Two fermions and an impurity in a one-dimensional trap

Two identical fermions A of mass 3 and an atom B of mass 1 move on a continuous line, each in a harmonic trap with ħ = ω = 1. Pairs repel by gδ(x − x′), with g(AB) = 3. E is the third level of odd parity of the internal motion, without the centre of mass's ½.

Bounds are rounded outwards (lower ones down, upper ones up). Gaps come from the printed numbers.

In mass-scaled coordinates this is a plane oscillator, where a pair of reduced mass μ makes a δ line of strength γ = g√μ: 3√(3/4) = 2.5981 for AB. Each ordering fills a wedge of angle φ, with cos²φ = (3/2) × (3/4)/3² = 1/8 (69.295°) for AAB and cos²φ = (3/4) × (3/4)/1² = 9/16 (41.410°) for ABA. Free levels are 2, 4, 4, 6, 6, 6, 8, 8, …, and hard cores on all three pairs give 3 + 180°/69.295° in AAB, so 4 ≤ E ≤ 5.598.

In the free states with (2, 1) and (0, 3) quanta along and across AA, √π V = 2 × 2.5981 × [[0.2119, 0.2250], [0.2250, 0.6904]] ≈ [[1.101, 1.169], [1.169, 3.587]], with eigenvalues 0.638 and 4.050, so first order estimates 4 + 4.050/√π = 6.285, beyond even the hard-core value.

Weinstein weakens each line by letting it act on only n Hermite modes. With G their free resolvent, each negative eigenvalue of 1/γ + G(ε) is a level lifted above ε. Take ε = 4.71 and the mode x exp(−x²/2), which leaves 3.21 for the motion across. On one line G = Γ(−1.355)/2Γ(−0.855) = −0.19224. Between lines whose directions differ by θ, √π G = Σⱼ C(2j, j) 4⁻ʲ cos²ʲ⁻¹θ (cos²θ − 2j sin²θ)/(2j + 2 − ε):
AB and the other AB, θ = 180° − 41.410°: −√(9/16) × [−1/2.71 + (5/32)/0.71 − (513/2048)/1.29 − 0.204/3.29 − 0.143/5.29 + …], so the whole series gives G = 0.19392.
On the normalized difference of the AB modes, 1/γ + G = 0.38490 − 0.19224 − 0.19392 ≈ −0.0013. Of three free levels under 4.71, two can stay, so E ≥ 4.71. At 4.76, 0.030 lifts zero of three, too few.

Rayleigh–Ritz with polynomials in each wedge's polar coordinates gives upper bounds. Gaps are relative to the shift from 4, about 1.14.
n | trial functions | lower | upper | gap | time
1 | hard cores | 4.71 | 5.60 | 78% | 40 ms
2 | hard cores | 5.08 | 5.60 | 46% | 50 ms
4 | 40 | 5.1399 | 5.1418 | 0.17% | 50 ms
8 | 84 | 5.14154 | 5.14173 | 0.017% | 80 ms
16 | 180 | 5.141695 | 5.141720 | 0.0022% | 0.17 s
32 | 288 | 5.1417161 | 5.1417200 | 0.00034% | 0.40 s
So 5.1417161 ≤ E ≤ 5.1417200.

The same methods enclose the other low levels of this symmetry.
level | free | bounds (lower at n = 8) | all cores hard
lowest | 2 | [3.203483, 3.203528] | 1 + 180°/69.295° ≈ 3.598 in AAB
second | 4 | [4.460614, 4.460625] | 1 + 180°/41.410° ≈ 5.347 in ABA
fourth | 6 | [6.057003, 6.057004] | 1 + 360°/69.295° ≈ 6.195 in AAB
fifth | 6 | [6.401952, 6.401992] | 3 + 180°/41.410° ≈ 7.347 in ABA
sixth | 6 | [7.08977, 7.09025] | 5 + 180°/69.295° ≈ 7.598 in AAB

Scaling all couplings:
g(AB) | lower at n = 16 | upper
0.3 | 4.2122758 | 4.2122761
1.5 | 4.793997 | 4.794009
6 | 5.380760 | 5.380790
30 | 5.559545 | 5.559573